The low levels of LiH₆⁸⁺ as a centred square bipyramid

Nucleus 1 (charge 3) is at (0,0,0); nuclei 2–5 (charge 1) are at height z = 0, 2.5 from the z axis, at azimuths 0°, 90°, 180° and 270°; nucleus 6 (charge 1) is at (0,0,1.5); nucleus 7 (charge 1) is at (0,0,−1.5). They are held fixed. An electron in ℝ³, at distances r₁, …, r₇ from them, has H = −½Δ − 3/r₁ − 1/r₂ − … − 1/r₇ in atomic units. Which levels lie below −2.88, and in what order?

Bounds are rounded outwards (lower ones down, upper ones up). Gaps come from the printed bounds, as does the estimate's percentage error, which is rounded down.

The point group D₄h makes the sites within {2–5} and {6,7} equivalent. Its 10 symmetry sectors are named here by a function that belongs to each, about the centroid, (s) being the invariant one and φ the azimuth; (x,y) and (xz) are 2-fold. The second level of (s) is called 2(s). One s orbital on each of the 7 sites spans 3×(s), (x,y), (z) and (x²−y²), and the 21 p orbitals span 2×(s), 4×(x,y), 3×(z), (xy), 2×(xz), (x²−y²), (z(x²−y²)) and (sin 4φ).

Charge 3 alone has shells at −9/2, −9/8 and −1/2, and the others add −2.93 at its site. First-order perturbation theory within each shell is uncertified, and its states needn't resemble the true ones. Matched to each sector's levels by rank, it puts 1(s) near −7.432, 1(z) near −3.953, 1(x,y) near −3.766, 2(s) near −3.685, 1(x²−y²) near −2.500 and 3(s) near −2.416.

By Birman–Schwinger, the levels below −(2.4)²/2 are as many as the eigenvalues above 2.4 of Σ ZᵢPᵢₙ/n, where Zᵢ is site i's charge and Pᵢₙ projects on its shell n of Sturmians (hydrogen orbitals with exponent 2.4) in the inner product of −½Δ + 2.88. Past shell N, replacing 1/n by 0 can only lower that count, and by 1/(N+1) only raise it. The larger count is finite once 9/(N+1) < 2.4, from N = 3 on. Interval arithmetic gives these numbers of levels in each sector, and of states in all:
N | (s) | (x,y) | (z) | (x²−y²) | others | states | time
2 | ≥1 | ≥0 | ≥0 | ≥0 | ≥0 | ≥1 | 8 ms
3 | 1–8 | 0–6 | 0–5 | 0–3 | 0–6 | 1–36 | 30 ms
4 | 1–4 | 1–2 | 1–2 | 0–1 | 0–2 | 4–14 | 30 ms
6 | 2–3 | 1–2 | 1 | 0–1 | 0 | 5–9 | 50 ms
8 | 3 | 1 | 1 | 1 | 0 | 7 | 0.1 s
So exactly 7 states, not counting spin, lie below −2.88.

Moving the exponent from 2.4 until a count changes encloses each level E.
level | N=4 (60 ms) | N=8 (0.1 s) | N=14 (1.2 s) | functions | last gap/(−E)
1(s) | [−8.97, −5.72] | [−7.69, −7.08] | [−7.50, −7.35] | 592 | 2%
2(s) | [−4.57, −2.85] | [−4.01, −3.71] | [−3.913, −3.851] | 592 | 2%
3(s) | [−3.71, −2.07] | [−3.220, −3.136] | [−3.200, −3.188] | 592 | 0.4%
1(x,y) | [−4.16, −2.99] | [−3.853, −3.804] | [−3.8425, −3.8373] | 952 | 0.1%
1(z) | [−4.55, −3.08] | [−4.190, −4.131] | [−4.1763, −4.1683] | 520 | 0.2%
1(x²−y²) | [−3.58, −2.21] | [−3.105, −3.035] | [−3.0860, −3.0764] | 500 | 0.3%
Of 12 pairs of levels in different sectors, these columns order 3, 11 and 12. N = 14 proves 1(s) < 1(z) < 2(s) < 1(x,y) < 3(s) < 1(x²−y²).

The first excitation, to 1(z), costs between 3.17 and 3.34. The first-order estimate wrongly puts 1(x,y) below 2(s) and 1(x²−y²) below 3(s). The estimate −2.416 for 3(s) is at least 24% too high.

With all lengths times 0.5, N = 14 gives 1(s) in [−10.316, −10.279], 1(z) in [−6.0534, −6.0496], 2(s) in [−5.280, −5.248], 1(x,y) in [−5.8297, −5.8269], 3(s) in [−4.0498, −4.0414] and 1(x²−y²) in [−4.2866, −4.2800]. So on the way 2(s) crosses 1(x,y) and 3(s) crosses 1(x²−y²).